Building Bazley's bound for ¹A₁, ³B₂ and ¹B₂ in Li₂⁴⁺ beside a charge −1 (isosceles triangle with apex angle 90°, R = 1.25 bohr)

Two electrons move in the continuum around fixed point charges: Li(1) and Li(2) are each a distance R from X, at an angle of 90°, where R = 1.25. In atomic units Ĥ = h₁ + h₂ + 1/r₁₂, with h = −∇²/2 − 3/r_Li(1) + 1/r_X − 3/r_Li(2). Energies omit the Coulomb energy among the centres, −2·3/1.25 + 9/1.7678 ≈ 0.291. The point group is C2v, with Li(1) at (0, 0.88, −0.13), X at (0, 0, 0.76) and Li(2) at (0, −0.88, −0.13). In each of the sectors ¹A₁ (totally symmetric), ³B₂ (transforming like y) and ¹B₂, the levels are E₀ ≤ E₁ ≤ …, with each multiplet counted once. Which configurations carry the lower bound on E₀?

Bounds are rounded outwards (lower ones down, upper ones up). Gaps and percentages come from the printed numbers.

The states of h below −0.63 are counted by the eigenvalues above 1 of its Birman–Schwinger kernel. Expanding that in 1950 Sturmians, with a bound on the rest, shows that eigenvalue number 30 is at most 0.98, so there are only 29: 12×a₁ + 7×b₂ + 7×b₁ + 3×a₂. Gaussian orbitals |i⟩ approximate those, and 3×a₁ + 3×b₂ + a₂ + b₁ more, marked °, allow for correlation. Bounds on their residuals prove h ≥ Σ eᵢ|i⟩⟨i| − 0.63(1 − P), where P projects on all 37. These are the main ones used below, with their radius about the centre of |charge|, their mean inverse distance from each kind of centre (which shows where they sit) and their e:

orbital | √⟨r²⟩ | ⟨1/r_Li(1)⟩ | ⟨1/r_X⟩ | e
1a₁ | 1.02 | 1.74 | 0.81 | −5.551
1b₂ | 1.07 | 1.84 | 0.78 | −5.262
2a₁ | 1.60 | 0.80 | 0.56 | −2.216
3a₁ | 2.0 | 0.71 | 0.64 | −1.865
4a₁ | 2.0 | 0.64 | 0.70 | −1.766
2b₂ | 2.5 | 0.60 | 0.42 | −1.662
7a₁ | 3.7 | 0.39 | 0.38 | −0.967
8a₁ | 4.2 | 0.33 | 0.33 | −0.930
13a₁° | 2.5 | 0.96 | 0.67 | −0.474
14a₁° | 2.2 | 1.30 | 0.68 | −0.311
8b₂° | 2.4 | 1.13 | 0.60 | −0.215
10b₂° | 1.7 | 1.74 | 0.78 | 0.034

Without repulsion a configuration has its bare energy, the sum of its e. A state with an electron outside P is only known to lie above −5.551 − 0.63 = −6.181, a ceiling on every bound from these orbitals. Bazley's projection restores part of the repulsion: by Cauchy–Schwarz, 1/r₁₂ is at least the operator that is (Q r₁₂ Q)⁻¹ on a set Q of configurations and 0 elsewhere, so that replacement lowers every level. A bound is set either by an eigenvalue of the matrix inside Q or by something left outside. Q starts from the lowest configuration. Each later step adds the lowest one outside if that holds the bound down, and otherwise the one that gains most at that step. The first few give a certificate: with their bare energies D on a diagonal and a rounded matrix M ≥ Q r₁₂ Q, completing squares in D + M⁻¹ − x leaves as many negative ones as there are eigenvalues below x. That is done with the exact M⁻¹ and shown rounded, without terms under 0.0005, and rounding M and x can leave it a little below the table's row for the same configurations. The conclusions use each table's last row, and not these short certificates.

¹A₁ has 15·16/2 (a₁⊗a₁) + 10·11/2 (b₂⊗b₂) + 8·9/2 (b₁⊗b₁) + 4·5/2 (a₂⊗a₂) = 221 configurations. From above, 256 correlated Gaussians give −10.3009, which leaves 0.8011 to recover from bare (1a₁)².

added to Q | its bare energy | bound set by | E₀ ≥ | recovered
(1a₁)² | −5.551 − 5.551 = −11.102 | (1b₂)² | −10.524 | 72.2%
(1b₂)² | −5.262 − 5.262 = −10.524 | Q's matrix | −10.352 | 93.6%
1a₁ 3a₁ | −5.551 − 1.865 = −7.416 | Q's matrix | −10.342 | 94.9%
1a₁ 14a₁° | −5.551 − 0.311 = −5.862 | Q's matrix | −10.339 | 95.2%
1a₁ 13a₁° | −5.551 − 0.474 = −6.025 | Q's matrix | −10.337 | 95.5%
1a₁ 7a₁ | −5.551 − 0.967 = −6.518 | Q's matrix | −10.333 | 96.0%
1a₁ 8a₁ | −5.551 − 0.930 = −6.481 | Q's matrix | −10.331 | 96.2%
all 221 |  | Q's matrix | −10.318 | 97.9%

For the first three, with x = −10.343:

rows of M | rows of M⁻¹, to four decimals | diagonal of D + M⁻¹ − x
1.263  −0.560  0.200 | 0.9827  0.4100  −0.0576 | 0.2237
−0.560  1.313  −0.208 | 0.4100  0.9459  0.0594 | 0.7649
0.200  −0.208  1.932 | −0.0576  0.0594  0.5300 | 3.4570

The quadratic form is about 3.457(v₃ − 0.017v₁ + 0.017v₂)² + 0.764(v₂ + 0.538v₁)² + 0.0016v₁². Outside Q nothing is below 1a₁ 2a₁ at −7.767, so E₀ ≥ −10.343, against the table's −10.342.

³B₂ has 15·10 (a₁⊗b₂) + 8·4 (b₁⊗a₂) = 182 configurations. From above, 128 correlated Gaussians give −10.2322, which leaves 0.5808 to recover from bare 1a₁ 1b₂.

added to Q | its bare energy | bound set by | E₀ ≥ | recovered
1a₁ 1b₂ | −5.551 − 5.262 = −10.813 | Q's matrix | −10.273 | 93.0%
1b₂ 3a₁ | −5.262 − 1.865 = −7.127 | Q's matrix | −10.263 | 94.7%
1b₂ 13a₁° | −5.262 − 0.474 = −5.736 | Q's matrix | −10.260 | 95.2%
1b₂ 7a₁ | −5.262 − 0.967 = −6.229 | Q's matrix | −10.256 | 95.9%
1b₂ 2a₁ | −5.262 − 2.216 = −7.478 | Q's matrix | −10.253 | 96.4%
1a₁ 2b₂ | −5.551 − 1.662 = −7.213 | Q's matrix | −10.251 | 96.8%
1a₁ 8b₂° | −5.551 − 0.215 = −5.766 | Q's matrix | −10.250 | 96.9%
all 182 |  | Q's matrix | −10.243 | 98.1%

For the first three, with x = −10.26:

rows of M | rows of M⁻¹, to four decimals | diagonal of D + M⁻¹ − x
1.850  −0.280  −0.130 | 0.5558  0.0813  0.0415 | 0.0028
−0.280  2.037  −0.239 | 0.0813  0.5091  0.0599 | 3.6421
−0.130  −0.239  2.208 | 0.0415  0.0599  0.4618 | 4.9858

The quadratic form is about 4.986(v₃ + 0.008v₁ + 0.012v₂)² + 3.641(v₂ + 0.022v₁)² + 0.0006v₁². Outside Q nothing is below 1b₂ 2a₁ at −7.478, so E₀ ≥ −10.26.

¹B₂ has 15·10 (a₁⊗b₂) + 8·4 (b₁⊗a₂) = 182 configurations. From above, 256 correlated Gaussians give −9.0853, which leaves 1.7277 to recover from bare 1a₁ 1b₂.

added to Q | its bare energy | bound set by | E₀ ≥ | recovered
1a₁ 1b₂ | −5.551 − 5.262 = −10.813 | Q's matrix | −9.442 | 79.4%
1b₂ 2a₁ | −5.262 − 2.216 = −7.478 | Q's matrix | −9.427 | 80.2%
1a₁ 2b₂ | −5.551 − 1.662 = −7.213 | Q's matrix | −9.413 | 81.0%
1b₂ 4a₁ | −5.262 − 1.766 = −7.028 | Q's matrix | −9.397 | 82.0%
1a₁ 10b₂° | −5.551 + 0.034 = −5.517 | Q's matrix | −9.384 | 82.7%
1b₂ 14a₁° | −5.262 − 0.311 = −5.573 | Q's matrix | −9.370 | 83.5%
1b₂ 8a₁ | −5.262 − 0.930 = −6.192 | Q's matrix | −9.361 | 84.0%
all 182 |  | Q's matrix | −9.236 | 91.3%

For the first three, with x = −9.416:

rows of M | rows of M⁻¹, to four decimals | diagonal of D + M⁻¹ − x
0.730  −0.130  −0.138 | 1.4060  0.1127  0.0848 | 0.0090
−0.130  1.692  −0.093 | 0.1127  0.6013  0.0296 | 2.5393
−0.138  −0.093  2.412 | 0.0848  0.0296  0.4206 | 2.6236

The quadratic form is about 2.624(v₃ + 0.032v₁ + 0.011v₂)² + 2.539(v₂ + 0.044v₁)² + 0.0013v₁². Outside Q nothing is below 1b₂ 3a₁ at −7.127, so E₀ ≥ −9.416, against the table's −9.413.

Taking out of the full Q every configuration with an orbital of one symmetry lowers the bounds by:

orbitals | ¹A₁ | ³B₂ | ¹B₂
a₁ | 0.784 (to bare (1a₁)²) | 0.570 (to bare 1a₁ 1b₂) | 1.577 (to bare 1a₁ 1b₂)
b₂ | 0.206 (to bare (1b₂)²) | 0.570 (to bare 1a₁ 1b₂) | 1.577 (to bare 1a₁ 1b₂)
b₁ | 0.002 | 0.001 | 0.017
a₂ | under 0.001 | 0.001 | 0.017

The full bounds took 36 s. In the vector that attains each (uncertified), the slack comes from the projected repulsion and from replacing h by e. Those two parts reach from the unrounded bound up to that vector's own true energy, and so need not add up to the gap to the Gaussians' upper bound. That gap is also given relative to the ionization energy (the ion's ground energy, from a separate trial function, less this level's upper bound: −5.548 + 10.300 = 4.752 for ¹A₁, −5.548 + 10.232 = 4.684 for ³B₂, −5.548 + 9.085 = 3.537 for ¹B₂).

sector | leading weights | true − projected repulsion | ⟨h₁ + h₂⟩ − bare | gap
¹A₁ | (1a₁)² 0.746, (1b₂)² 0.251, 1a₁ 3a₁ 0.00084 | 0.6430 − 0.6325 = 0.0105 | 0.0078 | 0.0171 (0.36%)
³B₂ | 1a₁ 1b₂ 0.998, 1b₂ 3a₁ 0.00061, 1b₂ 2a₁ 0.00021 | 0.5679 − 0.5651 = 0.0028 | 0.0081 | 0.0108 (0.23%)
¹B₂ | 1a₁ 1b₂ 0.980, 1b₂ 2a₁ 0.0044, 1a₁ 2b₂ 0.0038 | 1.6422 − 1.4929 = 0.1493 | 0.0225 | 0.1507 (4.3%)